Ground-state bootstrap of a Hénon–Heiles potential with quartic confinement

On the whole of ℝ², with ħ = 1, H = ½(p_x² + p_y²) + V and
  V = 0.5(x² + y²) + 0.25(x²y − y³/3) + 0.05(x⁴ + y⁴).
Bound the ground energy E₀ on both sides.

Bounds, including derived ones, are rounded outwards (lower ones down, upper ones up). Widths, growth factors and percentages come from the printed numbers, and keep two significant digits.

Expanded, V = 0.05x⁴ + 0.05y⁴ + 0.25x²y − (1/12)y³ + 0.5x² + 0.5y². The ground state is invariant under x → −x. The partial derivatives of V are
  V_x = 0.2x³ + 0.5xy + x
  V_y = 0.2y³ + 0.25x² − 0.25y² + y
Stationarity, ⟨[H, O]⟩ = 0, gives
  O = xp_x: ⟨p_x²⟩ = 0.2⟨x⁴⟩ + 0.5⟨x²y⟩ + ⟨x²⟩
  O = yp_y: ⟨p_y²⟩ = 0.2⟨y⁴⟩ + 0.25⟨x²y⟩ − 0.25⟨y³⟩ + ⟨y²⟩
  O = p_y: 0.2⟨y³⟩ + 0.25⟨x²⟩ − 0.25⟨y²⟩ + ⟨y⟩ = 0
So E₀ = ⟨ε⟩, with ε = 0.15x⁴ + 0.15y⁴ + 0.625x²y − (5/24)y³ + x² + y².

Every state has ⟨O†O⟩ ≥ 0, and the ground state also has ⟨O†[H, O]⟩ ≥ 0, as O cannot lower its energy. For O = ∂_x + W, with a polynomial W, these are ⟨P⟩ ≥ 0 and ⟨N⟩ ≥ 0, where
  P = xV_x + W² − W_x, N = ½V_xx − 2WV_x + 0.5|∇W|², and likewise in the other variables.

From below:
  O = ∂_x + x: P₁ = 0.2x⁴ + 0.5x²y + 2x² − 1
  O = ∂_y − 0.1 + y + 0.2x² − 0.1y²: P₂ = 0.04x⁴ − 0.04x²y² + 0.21y⁴ + 0.65x²y − 0.45y³ − 0.04x² + 2.02y² − 0.99
  ε − 0.52P₁ − 0.52P₂ − 0.02V_y = 0.0252x⁴ + 0.0208x²y² + 0.0408y⁴ + 0.027x²y + (13/600)y³ − 0.0242x² − 0.0454y² − 0.02y + 1.0348
This equals 1.014 + vᵀGv, where the positive pivots of G's Gaussian elimination show that it is a sum of squares:
  v = (y², x², y, 1), G = [0.0408, 0.0104, 13/1200, −0.027; 0.0104, 0.0252, 0.0135, −0.0121; 13/1200, 0.0135, 0.0086, −0.01; −0.027, −0.0121, −0.01, 0.0208], pivots ≈ 0.041, 0.023, 6.1×10⁻⁴, 0.0015
Hence E₀ ≥ 1.014.

From above:
  O = ∂_x + 1.2x: N₃ = −0.48x⁴ − 1.2x²y − 2.1x² + 0.25y + 1.22
  O = ∂_y + 1.2y: N₄ = −0.48y⁴ − 0.6x²y + 0.6y³ − 2.1y² − 0.25y + 1.22
  −ε − 0.47N₃ − 0.47N₄ − 0.03V_y = 0.0756x⁴ + 0.0756y⁴ + 0.221x²y − (239/3000)y³ − 0.0205x² − 0.0055y² − 0.03y − 1.1468
This equals −1.19 + Σ vᵀGv:
  v = (y², x², y, 1), G = [0.0756, −0.0335, −239/6000, −0.03; −0.0335, 0.0756, 0.0615, −0.02875; −239/6000, 0.0615, 0.0545, −0.015; −0.03, −0.02875, −0.015, 0.0432], pivots ≈ 0.076, 0.061, 0.0019, 0.0021
  v = (xy, x), G = [0.067, 0.049; 0.049, 0.037], pivots ≈ 0.067, 0.0012
Hence E₀ ≤ 1.19.

From above:
  O = ∂_x + 1.1x + 0.01xy + 0.02xy²: N₅ = −0.008x⁴y² − 0.004x⁴y − 0.02x²y³ − 0.44x⁴ − 0.0492x²y² + 0.0002y⁴ − 1.1196x²y + 0.0002y³ − 1.89995x² + 0.02205y² + 0.261y + 1.105
  O = ∂_y − 0.08 + 0.87y + 0.34x² − 0.17y² + 0.06x²y + 0.15y³: P₆ = 0.0036x⁴y² + 0.018x²y⁴ + 0.0225y⁶ + 0.0408x⁴y + 0.0816x²y³ − 0.051y⁵ + 0.1156x⁴ − 0.0112x²y² + 0.4899y⁴ + 0.832x²y − 0.5698y³ − 0.1144x² + 1.3341y² + 0.2008y − 0.8636
  O = ∂_y + 1.1y + 0.02x²y + 0.03y³: N₇ = −0.008x²y⁴ − 0.012y⁶ − 0.01x⁴y − 0.005x²y³ + 0.015y⁵ + 0.0002x⁴ − 0.0374x²y² − 0.49595y⁴ − 0.55x²y + 0.55y³ + 0.022x² − 1.801y² − 0.25y + 1.105
  −ε − 0.487N₅ − 0.415P₆ − 0.82N₇ + 0.003V_y = 0.002402x⁴y² − 0.00091x²y⁴ + 0.0005025y⁶ − 0.006784x⁴y − 0.020024x²y³ + 0.008865y⁵ + 0.016142x⁴ + 0.0592764x²y² + 0.0532731y⁴ + 0.0259652x²y − (5341/937500)y³ − 0.04453835x² − 0.08831985y² − 0.002439y − 1.085841
This equals −1.125 + Σ vᵀGv:
  v = (y³, x²y, y², x², y, 1), G = [0.0005025, −0.001005, 0.0044325, 0.0017, −0.00019, −0.0035; −0.001005, 0.002402, −0.009312, −0.003392, 0.00042, 0.0073; 0.0044325, −0.009312, 0.0536531, 0.0265182, 2443/3750000, −0.045; 0.0017, −0.003392, 0.0265182, 0.016142, 0.0017826, −0.023319175; −0.00019, 0.00042, 2443/3750000, 0.0017826, 0.00168015, −0.0012195; −0.0035, 0.0073, −0.045, −0.023319175, −0.0012195, 0.039159], pivots ≈ 5.0×10⁻⁴, 3.9×10⁻⁴, 0.014, 9.2×10⁻⁴, 9.6×10⁻⁴, 9.7×10⁻⁴
  v = (xy², xy, x), G = [0.0011, −0.0024, −0.0013; −0.0024, 0.008, 0.0039; −0.0013, 0.0039, 0.0021], pivots ≈ 0.0011, 0.0028, 1.5×10⁻⁴
Hence E₀ ≤ 1.125.

Give weight 1 to x and y and weight 2 to each momentum. Both conditions, for all O up to a total weight, and stationarity, for products of two such O, form a semidefinite program in the moments. Its least and greatest ⟨H⟩ bound E₀, and its duals are checked exactly. The width between the bounds is relative to the zero-point energy, E₀ − min V ≈ 1.06.

constraints | free moments | lower | upper | width | seconds
⟨V⟩ with position moments only | 8 | −0.0001 | none | — | 0.01
weight 2, without ⟨O†[H, O]⟩ ≥ 0 | 7 | 1.023 | none | — | 0.01
weight 2 (8 operators) | 10 | 1.023 | 1.137 | 0.11 | 0.02
weight 3 (16 operators) | 20 | 1.06103 | 1.0626 | 0.0015 | 0.04
weight 4 (30 operators) | 30 | 1.06124440 | 1.0612491 | 4.4×10⁻⁶ | 0.1
weight 5 (50 operators) | 48 | 1.06124465 | 1.06124466 | 9.4×10⁻⁹ | 0.5

Trial states give E₀ ≤ 1.0644 (Hartree product) and E₀ ≤ 1.06124466 (44 oscillator states a variable). The bootstrap's upper bound passes the first at weight 3.

With constraints left out at weight 3, each bound's distance from the opposite end of the best interval, [1.06124465, 1.06124466], grows by the factor in brackets:

restriction | lower | upper
momenta appear in no product | 1.0598 (×6.7) | 1.121 (×44)
no O above weight 2 mixes variables | 1.06091 (×1.6) | 1.0672 (×4.4)
⟨O†O⟩ only without momenta | 0.586 (×2200) | 1.094 (×24)
⟨O†[H, O]⟩ ≥ 0 only to weight 2, stationarity kept | 1.023 (×180) | 1.137 (×56)
⟨O†O⟩ only to weight 2 | 1.023 (×180) | 1.124 (×46)

The same constraints bound other means. The further columns are uncertified.

mean of | certified at weight 3 | a loose optimum at weight 2, without ⟨O†[H, O]⟩ ≥ 0 | Hartree product state
y | [−0.0046, −0.0033] | 0 within 10⁻⁴ | −0.0031
x² | [0.4509, 0.4527] | 0.48 | 0.45
y² | [0.4495, 0.4521] | 0.48 | 0.45
x²y² | [0.2039, 0.2124] | 0.23 | 0.20
x⁴ | [0.596, 0.611] | 0.23 | 0.58
p_x² | [0.5576, 0.5590] | 0.52 | 0.56

The covariance of x² and y² is in [−0.001, 0.010], which leaves its sign open. The variance of y is at least 0.449, so the dipole sum rule makes its polarizability at least 4 × 0.449² ≥ 0.806. A Gaussian with variances 0.44 and 0.44 gives E₀ ≤ 1.06627, above the best upper bound by 0.47% of the zero-point energy.